Quantum Max Cut on a graph with 12 vertices and 18 edges

On 12 qubits, hᵢⱼ = (1 − SWAPᵢⱼ)/2 projects on a singlet. Bound the top eigenvalue λ of Σ hᵢⱼ over the 18 edges 1–2, 1–6, 2–3, 2–9, 3–4, 4–5, 4–12, 5–6, 6–7, 7–8, 7–11, 8–9, 8–10, 8–11, 9–10, 10–11, 10–12, 11–12.

Bounds are rounded outwards (lower ones down, upper ones up). Percentages come from the printed bounds, and the share of λ that the matching achieves is rounded down.

Any state's score bounds λ from below. A maximum cut, {1,3,5,7,9,11,12} | {2,4,6,8,10}, misses 7–11, 8–10, 11–12, and scores 15/2 as a product state. Singlets on the matching 1–6, 2–3, 4–5, 7–8, 9–10, 11–12 leave 1/4 on the other edges, and score 6 + 12/4 = 9.

From above, a star of d edges has Σh ≤ (d+1)/2, so the positive parts of 2⟨h⟩ − 1 form a fractional matching. Its dual, yᵢ + yⱼ ≥ 1 with y = 1/2 on every vertex, gives λ ≤ (18 + 6)/2 = 12.

Squares of Hermitian operators are nonnegative, and expand by h² = h and {hᵢⱼ, hᵢₖ} = (hᵢⱼ + hᵢₖ − hⱼₖ)/2. Images are under the 6 symmetries generated by (1 5)(2 4)(8 11)(9 12) and (2 6)(3 5)(7 9)(10 11).
  (2 − (h₁,₂ + h₂,₃ + h₂,₉))² = 4 − 2(h₁,₂ + h₂,₃ + h₂,₉) − 0.5(h₁,₃ + h₁,₉ + h₃,₉), weight 3, 3 images
  (3 − 2(h₇,₈ + h₇,₁₁ + h₈,₁₁))² = 9 − 6(h₇,₈ + h₇,₁₁ + h₈,₁₁), weight 1, 3 images
The weighted sum is ≥ 0, with constant 3×3×4 + 3×9 = 63. Dropping non-edges, each coefficient of −h should reach 6:
  1–2, 1–6, 2–3, 3–4, 4–5, 5–6: 3×2 = 6
  2–9, 4–12, 6–7: 3×2 = 6
  7–8, 7–11, 8–9, 9–10, 10–12, 11–12: 6
  8–10, 8–11, 10–11: 6
So λ ≤ 63/6 = 10.5.

Diagonalization certifies 9.9617 ≤ λ ≤ 9.9618. Measured from the lower end, the stars are 20% off and these squares 5.4%. At level k of a hierarchy, a semidefinite program finds the best sum of squares of degree-k polynomials in Paulis or swaps:
  Pauli level 1 (16 moments): λ ≤ 14.2726, 43% off
  swap level 1 (286 moments, 0.1 s): λ ≤ 10.3311, 3.7% off
  Pauli level 2 (286 moments, 0.2 s): λ ≤ 10.1763, 2.2% off
  swap level 1 plus products of two edges (1064 moments, 2 s): λ ≤ 9.9720, 0.10% off

Uncertified ⟨h⟩ at swap level 1 (in brackets, the top eigenstate), for one edge of each symmetry class: 0.66 (0.68) on 1–2, 0.63 (0.52) on 2–9, 0.53 (0.67) on 7–8, 0.44 (0.10) on 8–10.

Total spin 6 scores 0. For each lower total spin S, the top eigenvalue, and its bound from swap level 1 with ⟨hS²⟩ = S(S+1)⟨h⟩ imposed:
  S = 5, irrep [11,1], dimension 12 − 1 = 11: x/2 ≈ 2.745, where x³ − 9x² + 22x − 15 = 0; bound 2.908
  S = 4, irrep [10,2], dimension 66 − 12 = 54: 5.119; bound 5.593
  S = 3, irrep [9,3], dimension 220 − 66 = 154: 7.259; bound 7.747
  S = 2, irrep [8,4], dimension 495 − 220 = 275: 8.901; bound 9.283
  S = 1, irrep [7,5], dimension 792 − 495 = 297: 9.869; bound 10.250
  S = 0, irrep [6,6], dimension 924 − 792 = 132: 9.962; bound 10.217
Only S = 0 and 1 have bounds reaching λ.

By the printed squares alone, the matching achieves 9/10.5 ≥ 85.7% of λ.